Ground-state phase diagram of the 3-state Potts model on the ruby lattice

The infinite ruby lattice has sites (−1,−1), (2,−1), (1,1), (3,1), (−1,2), (1,3), repeated with periods (5,0) and (0,5), with metric R² = x² + xy + y². Each site has one of 3 colours s, and H = Σ J δ(sᵢ, sⱼ), counting each pair once, with couplings labelled by symmetry class.

class | R² | example | pairs per site
1 | 3 | (2,−1) to (1,1) | 1
2 | 4 | (1,1) to (3,1) | 1
6 | 13 | (1,1) to (4,2) | 2

Bound the ground-state energy per site, E₀, for all real J₁, J₂ and J₆.

With spatial averages P = ⟨δ(sᵢ, sⱼ)⟩, the energy per site is E = J₁P₁ + J₂P₂ + 2J₆P₆. An inequality that holds in every state of a small cluster can be averaged over all the cluster's symmetry images. That makes it a linear constraint on these moments in any configuration, periodic or not. Below, a, b, c, … are the values on a cluster's sites, in order, and brackets give the classes of their pairs.

On the triangle a (1,1), b (3,1), c (−1,2) [ac in class 1; ab in 2; bc in 6], weights −1, 1, 1 give ⟨Σ N²⟩ = 3 − 2P₁ − 2P₂ + 2P₆ ≥ 1, or L₁ = 1 − P₁ − P₂ + P₆ ≥ 0. Here N is the total weight of the sites of one colour, and 3 integers with a given sum have the least Σ N² when as equal as possible.
On the sites of L₁, weights 1, 1, −1 give ⟨Σ N²⟩ = 3 − 2P₁ + 2P₂ − 2P₆ ≥ 1, or L₂ = 1 − P₁ + P₂ − P₆ ≥ 0.
On the triangle a (1,1), b (4,2), c (2,4) [bc in 2; ab, ac in 6], weights −1, 1, 1 give ⟨Σ N²⟩ = 3 + 2P₂ − 4P₆ ≥ 1, or L₃ = 1 + P₂ − 2P₆ ≥ 0.
On the sites of L₁, weights 1, −1, 1 give ⟨Σ N²⟩ = 3 + 2P₁ − 2P₂ − 2P₆ ≥ 1, or L₄ = 1 + P₁ − P₂ − P₆ ≥ 0.

These, with the obvious P₁ ≥ 0, P₂ ≥ 0 and P₆ ≥ 0, enclose a polytope with 7 vertices. As E is linear, its least value at a vertex bounds E₀ from below.

vertex | k with Lₖ = 0 | P₁ | P₂ | P₆ | E
I | 1, 2, 3, 4 | 1 | 1 | 1 | J₁ + J₂ + 2J₆
II | 2, 3 | 1/2 | 0 | 1/2 | (J₁ + 2J₆)/2
III | 1, 4 | 0 | 1 | 0 | J₂
IV | – | 0 | 0 | 0 | 0
V | 3, 4 | 0 | 1/3 | 2/3 | (J₂ + 4J₆)/3
VI | 3 | 0 | 0 | 1/2 | J₆
VII | 1, 2 | 1 | 0 | 0 | J₁

Periodic structures realize these:
I: colour 1 everywhere.
II: colour 1 at (2,−1), (1,1); colour 2 at (3,1), (−1,2); otherwise colour 3, with periods (5,0), (0,5) (6-site cell).
III: colour 1 where x ≡ 1, 3 mod 5; otherwise colour 2 (6-site cell).
IV: colour 1 at (2,−1), (3,1); colour 2 at (−1,−1), (1,1); otherwise colour 3, with periods (5,0), (0,5) (6-site cell).
V: colour 1 where y ≡ 1, 4, 7, 8 mod 10; otherwise colour 2 (12-site cell).
VI: colour 1 at (−1,−3), (1,−2), (3,1), (−1,4); colour 2 at (−1,−1), (1,1), (2,4), (3,6); otherwise colour 3, with periods (5,0), (−5,10) (12-site cell).
VII: colour 1 where x − y ≡ 0 mod 3; colour 2 for 2; otherwise colour 3 (18-site cell).

As all 7 are realized, the bound is always exact. A realized vertex is a ground state wherever no adjacent vertex (in brackets) is lower:
I: J₁ + 2J₂ + 2J₆ ≤ 0 (II), J₁ + 2J₆ ≤ 0 (III), 3J₁ + 2J₂ + 2J₆ ≤ 0 (V), J₂ + 2J₆ ≤ 0 (VII).
II: J₁ + 2J₂ + 2J₆ ≥ 0 (I), J₁ ≤ 0 (VI), J₁ ≥ 2J₆ (VII).
III: J₁ + 2J₆ ≥ 0 (I), J₂ ≤ 0 (IV), 2J₆ ≥ J₂ (V), J₁ ≥ J₂ (VII).
IV: J₂ ≥ 0 (III), J₆ ≥ 0 (VI), J₁ ≥ 0 (VII).
V: 3J₁ + 2J₂ + 2J₆ ≥ 0 (I), J₂ ≥ 2J₆ (III), J₂ + J₆ ≤ 0 (VI).
VI: J₁ ≥ 0 (II), J₆ ≤ 0 (IV), J₂ + J₆ ≥ 0 (V).
VII: J₂ + 2J₆ ≥ 0 (I), 2J₆ ≥ J₁ (II), J₂ ≥ J₁ (III), J₁ ≤ 0 (IV).

The last table starts from the box in which each moment has its own range, and admits the Lₖ by cluster size. It counts the region's vertices and those that a structure realizes. The searches whose results were kept took under 0.01 s, with candidate clusters and inequalities already listed.

inequalities | vertices | realized | relative volume
none | 8 | 4 | 2.32
up to 3 sites | 7 | 7 | 1.00